Local energies for the Bose–Hubbard model on a star with four arms

The bonds ⟨ij⟩ are 1–2, 1–3, 1–4, 1–5. N bosons have H = −Σ t(bᵢ†bⱼ + bⱼ†bᵢ) + Σ U nᵢ(nᵢ − 1)/2. Enclose the lowest eigenvalue E₀ for
  (a) N = 4; t = 1; U = 3
  (b) N = 4; t = 1; U = 8 on site 1 and 3 elsewhere

Bounds are rounded outwards (lower ones down, upper ones up). Percentages come from the rounded numbers as printed.

(a) Use the symmetric wavefunction ψ of the N positions, labelled by the sites' occupations. A hop from a site with n bosons then carries a factor n. No off-diagonal element is positive, so by Perron–Frobenius some ground state is nonnegative and has every symmetry. Up to the site permutations (2 3 4 5) and (2 3), the amplitudes (with their weights) are ψ₁ on 40000 (1), ψ₂ on 31000 (16), ψ₃ on 22000 (24), ψ₄ on 21100 (72), ψ₅ on 13000 (16), ψ₆ on 12100 (144), ψ₇ on 11110 (96), ψ₈ on 04000 (4), ψ₉ on 03100 (48), ψ₁₀ on 02200 (36), ψ₁₁ on 02110 (144), ψ₁₂ on 01111 (24). The weight w counts the configurations that share an amplitude, times N!/Π nᵢ!. H is symmetric for the squared norm Σ wψ², and ⟨H⟩ = Σ wψ(Hψ)/Σ wψ². On the amplitudes, H acts as
  (Hψ)₁ = 18ψ₁ − 16ψ₂
  (Hψ)₂ = −ψ₁ + 9ψ₂ − 3ψ₃ − 9ψ₄
  (Hψ)₃ = −2ψ₂ + 6ψ₃ − 2ψ₅ − 6ψ₆
  (Hψ)₄ = −2ψ₂ + 3ψ₄ − 4ψ₆ − 4ψ₇
  (Hψ)₅ = −3ψ₃ + 9ψ₅ − ψ₈ − 3ψ₉
  (Hψ)₆ = −ψ₃ − 2ψ₄ + 3ψ₆ − ψ₉ − ψ₁₀ − 2ψ₁₁
  (Hψ)₇ = −3ψ₄ − 3ψ₁₁ − ψ₁₂
  (Hψ)₈ = −4ψ₅ + 18ψ₈
  (Hψ)₉ = −ψ₅ − 3ψ₆ + 9ψ₉
  (Hψ)₁₀ = −4ψ₆ + 6ψ₁₀
  (Hψ)₁₁ = −2ψ₆ − 2ψ₇ + 3ψ₁₁
  (Hψ)₁₂ = −4ψ₇
The row sums are 2, −4, −4, −7, 2, −4, −7, 14, 5, 2, −1, −4, so E₀ ≥ −7 (Gershgorin).

For any positive ψ, the lowest level is a weighted average of the entry-by-entry ratios Hψ/ψ, as the overlap of ψ with that nonnegative ground state shows. So the least ratio is a lower bound (Barta), while ⟨H⟩ is an upper bound. ψ = (3, 4, 3, 5, 1, 3, 5, 1, 1, 2, 2, 4) gives Hψ = (−10, −21, −10, −25, −4, −11, −25, 14, −1, 0, −10, −20), with ratios of about −3.33, −5.25, −3.33, −5, −4, −3.67, −5, 14, −1, 0, −5, −5. The least gives E₀ ≥ −21/4 = −5.25, and ⟨H⟩ = (−30 − 1344 − 720 − 9000 − 64 − 4752 − 12000 + 56 − 48 − 2880 − 1920)/(9 + 256 + 216 + 1800 + 16 + 1296 + 2400 + 4 + 48 + 144 + 576 + 384) ≤ −4.5743.

ψ = (9, 12, 7, 15, 3, 7, 16, 1, 2, 3, 6, 14) gives Hψ = (−30, −57, −30, −71, −1, −33, −77, 6, −6, −10, −28, −64), with ratios of about −3.33, −4.75, −4.29, −4.73, −0.33, −4.71, −4.81, 6, −3, −3.33, −4.67, −4.57. The least gives E₀ ≥ −77/16 = −4.8125, and ⟨H⟩ = (−270 − 10944 − 5040 − 76680 − 48 − 33264 − 118272 + 24 − 576 − 1080 − 24192 − 21504)/(81 + 2304 + 1176 + 16200 + 144 + 7056 + 24576 + 4 + 192 + 324 + 5184 + 4704) ≤ −4.7113.

Hence −4.8125 ≤ E₀ ≤ −4.7113, a gap of 2.1% of the trial energy's depth below the best unsymmetrized configuration (at 0). Numerically (uncertified) E₀ ≈ −4.7199, so the lower bound has 92% of the slack.

(b) Now
  (Hψ)₁ = 48ψ₁ − 16ψ₂
  (Hψ)₂ = −ψ₁ + 24ψ₂ − 3ψ₃ − 9ψ₄
  (Hψ)₃ = −2ψ₂ + 11ψ₃ − 2ψ₅ − 6ψ₆
  (Hψ)₄ = −2ψ₂ + 8ψ₄ − 4ψ₆ − 4ψ₇
  (Hψ)₅ = −3ψ₃ + 9ψ₅ − ψ₈ − 3ψ₉
  (Hψ)₆ = −ψ₃ − 2ψ₄ + 3ψ₆ − ψ₉ − ψ₁₀ − 2ψ₁₁
  (Hψ)₇ = −3ψ₄ − 3ψ₁₁ − ψ₁₂
  (Hψ)₈ = −4ψ₅ + 18ψ₈
  (Hψ)₉ = −ψ₅ − 3ψ₆ + 9ψ₉
  (Hψ)₁₀ = −4ψ₆ + 6ψ₁₀
  (Hψ)₁₁ = −2ψ₆ − 2ψ₇ + 3ψ₁₁
  (Hψ)₁₂ = −4ψ₇
The row sums are 32, 11, 1, −2, 2, −4, −7, 14, 5, 2, −1, −4, so E₀ ≥ −7.

ψ = (1, 2, 2, 3, 1, 2, 5, 1, 1, 1, 2, 5) gives Hψ = (16, 14, 4, −8, −1, −8, −20, 14, 2, −2, −8, −20), with ratios of about 16, 7, 2, −2.67, −1, −4, −4, 14, 2, −2, −4, −4. The least gives E₀ ≥ −4, and ⟨H⟩ = (16 + 448 + 192 − 1728 − 16 − 2304 − 9600 + 56 + 96 − 72 − 2304 − 2400)/(1 + 64 + 96 + 648 + 16 + 576 + 2400 + 4 + 48 + 36 + 576 + 600) ≤ −3.4779.

ψ = (1, 3, 3, 7, 2, 5, 14, 1, 2, 3, 6, 15) gives Hψ = (0, −1, −7, −26, 2, −19, −54, 10, 1, −2, −20, −56), with ratios of about 0, −0.33, −2.33, −3.71, 1, −3.8, −3.86, 10, 0.5, −0.67, −3.33, −3.73. The least gives E₀ ≥ −27/7 ≥ −3.8572, and ⟨H⟩ = (−48 − 504 − 13104 + 64 − 13680 − 72576 + 40 + 96 − 216 − 17280 − 20160)/(1 + 144 + 216 + 3528 + 64 + 3600 + 18816 + 4 + 192 + 324 + 5184 + 5400) ≤ −3.6657.

Hence −3.8572 ≤ E₀ ≤ −3.6657, a gap of 5.2% of the trial energy's depth below the best unsymmetrized configuration (at 0). Numerically E₀ ≈ −3.6992, so the lower bound has 83% of the slack.